Borromean windows of AAABC and its parts, in Gaussian wells

Particles move in the three-dimensional continuum at zero total momentum, with H = Σkᵢpᵢ² + gΣxᵢⱼ v(rᵢⱼ), p = −i∇ and v(r) = −exp(−r²). Here k = ħ²/2m is 1/2 for A, 1 for B and 1 for C, and x is 0.67 for AA, 1 for AB, 1 for AC and 0 for BC. Like particles are bosons. For AAA, AAB, AAC, ABC, AAAB, AAAC, AABC and AAABC, numbered as written, bound the critical g above which H has negative spectrum. Which can be bound while none of their parts is?

Bounds are rounded outwards (lower ones down, upper ones up), which can only narrow a proved window. The table's ratios come from the printed bounds, and are also rounded outwards.

Counting nodes at zero energy shows that p² + gv first binds at g₀ ∈ [2.684, 2.6841]. So a pair binds at g₀(kᵢ + kⱼ)/x, which is in [4.005, 4.007] for AA, [4.026, 4.027] for AB and [4.026, 4.027] for AC.
If the kinetic energy T is at least Σaᵢⱼpᵢⱼ², with each pᵢⱼ conjugate to rᵢⱼ, then H ≥ 0 for g ≤ g₀ min(a/x). The naive shares (kᵢ + kⱼ)/(number of bodies − 1) drop each pair's overall motion, and Hall and Post's (kᵢ + kⱼ)(mᵢ + mⱼ)/Σm do not. Better still, take a simplex with squared edges Dᵢⱼ, put (Dⱼₗ − Dᵢₗ)/2Dᵢⱼ of each spectator's pₗ into pᵢⱼ, match T whenever pᵢ = −pⱼ and the rest vanish, and tune D until a is nearly proportional to x. Shares and their equations are exact rationals, used unrounded, and decimals of a/x are rounded down. In the other direction, a trial state has negative energy above g = ⟨T⟩/⟨−Σxv⟩.

AAA. For AA, the naive a/x = 0.7462 gives 2.002, and Hall and Post's 0.9950 gives 2.670. A Gaussian with ⟨r²⟩ ≈ 3.00 has ⟨T⟩ ≤ 1.501 and ⟨Σxv⟩ ≤ −0.3868, so its energy is negative from g = 3.881.

AAB. For AA and AB, the naive a/x = (0.7462, 3/4) gives 2.002, and Hall and Post's (1.194, 9/10) gives 2.415. Edges D₁₂ = 14 and D₁₃ = 17 give p₁₂ = (p₁ − p₂)/2 and p₁₃ = (p₁ − p₃)/2 + (3/34)p₂. Matching needs
a₁₂ + (98/289) a₁₃ = 1
(1/4) a₁₂ + (389/289) a₁₃ = 3/2
so T = (484/729) p₁₂² + (1445/1458) (p₁₃² + p₂₃²). Now a/x ≥ (0.9909, 0.9910), and nothing binds up to 2.659. A Gaussian with ⟨r²⟩ ≈ (2.67, 3.14) has ⟨T⟩ ≤ 1.979 and ⟨Σxv⟩ ≤ −0.5115, so its energy is negative from g = 3.870.

AAC. For AA and AC, the naive a/x = (0.7462, 3/4) gives 2.002, and Hall and Post's (1.194, 9/10) gives 2.415. Edges D₁₂ = 14 and D₁₃ = 17 give p₁₂ = (p₁ − p₂)/2 and p₁₃ = (p₁ − p₃)/2 + (3/34)p₂. Matching needs
a₁₂ + (98/289) a₁₃ = 1
(1/4) a₁₂ + (389/289) a₁₃ = 3/2
so T = (484/729) p₁₂² + (1445/1458) (p₁₃² + p₂₃²). Now a/x ≥ (0.9909, 0.9910), and nothing binds up to 2.659. A Gaussian with ⟨r²⟩ ≈ (2.67, 3.14) has ⟨T⟩ ≤ 1.979 and ⟨Σxv⟩ ≤ −0.5115, so its energy is negative from g = 3.870.

ABC. For AB and AC, the naive a/x = (3/4, 3/4) gives 2.013, and Hall and Post's (9/8, 9/8) gives 3.019. Edges D₁₂ = 26, D₁₃ = 26 and D₂₃ = 43 give p₁₂ = (p₁ − p₂)/2 + (17/52)p₃, p₁₃ = (p₁ − p₃)/2 + (17/52)p₂ and p₂₃ = (p₂ − p₃)/2. Matching needs
a₁₂ + 0.0300 a₁₃ + (1/4) a₂₃ ≈ 1.5
0.0300 a₁₂ + a₁₃ + (1/4) a₂₃ ≈ 1.5
0.6838 a₁₂ + 0.6838 a₁₃ + a₂₃ ≈ 2
so T ≈ 1.453 p₁₂² + 1.453 p₁₃² + 0.01236 p₂₃². Now a/x ≥ (1.453, 1.453), and nothing binds up to 3.899. A Gaussian with ⟨r²⟩ ≈ (3.00, 3.00, 4.97) has ⟨T⟩ ≤ 2.186 and ⟨Σxv⟩ ≤ −0.3848, so its energy is negative from g = 5.681.

AAAB. For AA and AB, the naive a/x = (0.4975, 1/2) gives 1.335, and Hall and Post's (0.8528, 9/14) gives 1.725. Edges D₁₂ = 19 and D₁₄ = 23 give p₁₂ = (p₁ − p₂)/2 and p₁₄ = (p₁ − p₄)/2 + (2/23)(p₂ + p₃). Matching needs
(3/2) a₁₂ + 0.3412 a₁₄ ≈ 1
(1/2) a₁₂ + 1.6890 a₁₄ ≈ 1.5
so T = 0.4982 (p₁₂² + p₁₃² + p₂₃²) + 0.7406 (p₁₄² + p₂₄² + p₃₄²). Now a/x ≥ (0.7435, 0.7406), and nothing binds up to 1.987. A Gaussian with ⟨r²⟩ ≈ (2.75, 3.22) has ⟨T⟩ ≤ 2.777 and ⟨Σxv⟩ ≤ −0.9592, so its energy is negative from g = 2.896.

AAAC. For AA and AC, the naive a/x = (0.4975, 1/2) gives 1.335, and Hall and Post's (0.8528, 9/14) gives 1.725. Edges D₁₂ = 19 and D₁₄ = 23 give p₁₂ = (p₁ − p₂)/2 and p₁₄ = (p₁ − p₄)/2 + (2/23)(p₂ + p₃). Matching needs
(3/2) a₁₂ + 0.3412 a₁₄ ≈ 1
(1/2) a₁₂ + 1.6890 a₁₄ ≈ 1.5
so T = 0.4982 (p₁₂² + p₁₃² + p₂₃²) + 0.7406 (p₁₄² + p₂₄² + p₃₄²). Now a/x ≥ (0.7435, 0.7406), and nothing binds up to 1.987. A Gaussian with ⟨r²⟩ ≈ (2.75, 3.22) has ⟨T⟩ ≤ 2.777 and ⟨Σxv⟩ ≤ −0.9592, so its energy is negative from g = 2.896.

AABC. For AA, AB and AC, the naive a/x = (0.4975, 1/2, 1/2) gives 1.335, and Hall and Post's (0.9950, 3/4, 3/4) gives 2.013. Edges D₁₂ = 41, D₁₃ = 61, D₁₄ = 61 and D₃₄ = 91 give p₁₂ = (p₁ − p₂)/2, p₁₃ = (p₁ − p₃)/2 + (10/61)p₂ + (15/61)p₄, p₁₄ = (p₁ − p₄)/2 + (10/61)p₂ + (15/61)p₃ and p₃₄ = (p₃ − p₄)/2. Matching needs
a₁₂ + 0.2259 a₁₃ + 0.2259 a₁₄ ≈ 1
(1/4) a₁₂ + 1.4408 a₁₃ + 0.0713 a₁₄ + (1/4) a₃₄ ≈ 1.5
(1/4) a₁₂ + 0.0713 a₁₃ + 1.4408 a₁₄ + (1/4) a₃₄ ≈ 1.5
1.1127 a₁₃ + 1.1127 a₁₄ + a₃₄ ≈ 2
so T ≈ 0.5980 p₁₂² + 0.8899 (p₁₃² + p₂₃²) + 0.8899 (p₁₄² + p₂₄²) + 0.01953 p₃₄². Now a/x ≥ (0.8925, 0.8899, 0.8899), and nothing binds up to 2.388. A Gaussian with ⟨r²⟩ ≈ (2.28, 3.21, 3.21, 4.74) has ⟨T⟩ ≤ 3.098 and ⟨Σxv⟩ ≤ −0.8867, so its energy is negative from g = 3.494.

AAABC. For AA, AB and AC, the naive a/x = (0.3731, 3/8, 3/8) gives 1.001, and Hall and Post's (0.7462, 9/16, 9/16) gives 1.509. Edges D₁₂ = 34, D₁₄ = 48, D₁₅ = 48 and D₄₅ = 68 give p₁₂ = (p₁ − p₂)/2, p₁₄ = (p₁ − p₄)/2 + (7/48)(p₂ + p₃) + (5/24)p₅, p₁₅ = (p₁ − p₅)/2 + (7/48)(p₂ + p₃) + (5/24)p₄ and p₄₅ = (p₄ − p₅)/2. Matching needs
(3/2) a₁₂ + 0.2509 a₁₄ + 0.2509 a₁₅ ≈ 1
(1/2) a₁₂ + 1.8342 a₁₄ + 0.0929 a₁₅ + (1/4) a₄₅ ≈ 1.5
(1/2) a₁₂ + 0.0929 a₁₄ + 1.8342 a₁₅ + (1/4) a₄₅ ≈ 1.5
1.5052 a₁₄ + 1.5052 a₁₅ + a₄₅ ≈ 2
so T ≈ 0.4453 (p₁₂² + p₁₃² + p₂₃²) + 0.6619 (p₁₄² + p₂₄² + p₃₄²) + 0.6619 (p₁₅² + p₂₅² + p₃₅²) + 0.007469 p₄₅². Now a/x ≥ (0.6645, 0.6618, 0.6618), and nothing binds up to 1.776. A Gaussian with ⟨r²⟩ ≈ (2.46, 3.29, 3.29, 4.60) has ⟨T⟩ ≤ 3.942 and ⟨Σxv⟩ ≤ −1.519, so its energy is negative from g = 2.596.

Sums of correlated Gaussians (their number and time in brackets) give upper bounds. A cluster also has negative spectrum once any part of it does, which gives the better upper bound 4.027 for ABC (from AB). The last column is the critical g relative to the g at which one of the cluster's pairs first binds, so it is at most 1.
cluster | critical g ≥ | ≤, small basis | ≤, large basis | ratio
AAA | 2.670 | 3.183 (8, 0.2 s) | 3.181 (32, 2.3 s) | [0.666, 0.795]
AAB | 2.659 | 3.185 (8, 0.1 s) | 3.170 (32, 1.1 s) | [0.663, 0.792]
AAC | 2.659 | 3.185 (8, 0.1 s) | 3.170 (32, 1.1 s) | [0.663, 0.792]
ABC | 3.899 | 4.191 (8, 0.1 s) | 4.034 (32, 0.5 s) | [0.968, 1.000]
AAAB | 1.987 | 2.528 (6, 0.2 s) | 2.514 (28, 3.1 s) | [0.495, 0.628]
AAAC | 1.987 | 2.528 (6, 0.2 s) | 2.514 (28, 3.1 s) | [0.495, 0.628]
AABC | 2.388 | 2.965 (10, 0.2 s) | 2.934 (48, 4.2 s) | [0.595, 0.733]
AAABC | 1.776 | 2.310 (6, 0.4 s) | 2.285 (28, 7.9 s) | [0.443, 0.571]
AAA is bound with no bound part for 3.181 < g ≤ 4.005. AAB is bound with no bound part for 3.170 < g ≤ 4.005. AAC is bound with no bound part for 3.170 < g ≤ 4.005. For ABC no window below the pair's 4.026 is proved. AAAB is bound with no bound part for 2.514 < g ≤ 2.659. AAAC is bound with no bound part for 2.514 < g ≤ 2.659. AABC has negative spectrum before any pair does, but AAB is only excluded up to 2.659, so which of them binds first is undecided. AAABC has negative spectrum before any pair does, but AAAB is only excluded up to 1.987, so which of them binds first is undecided.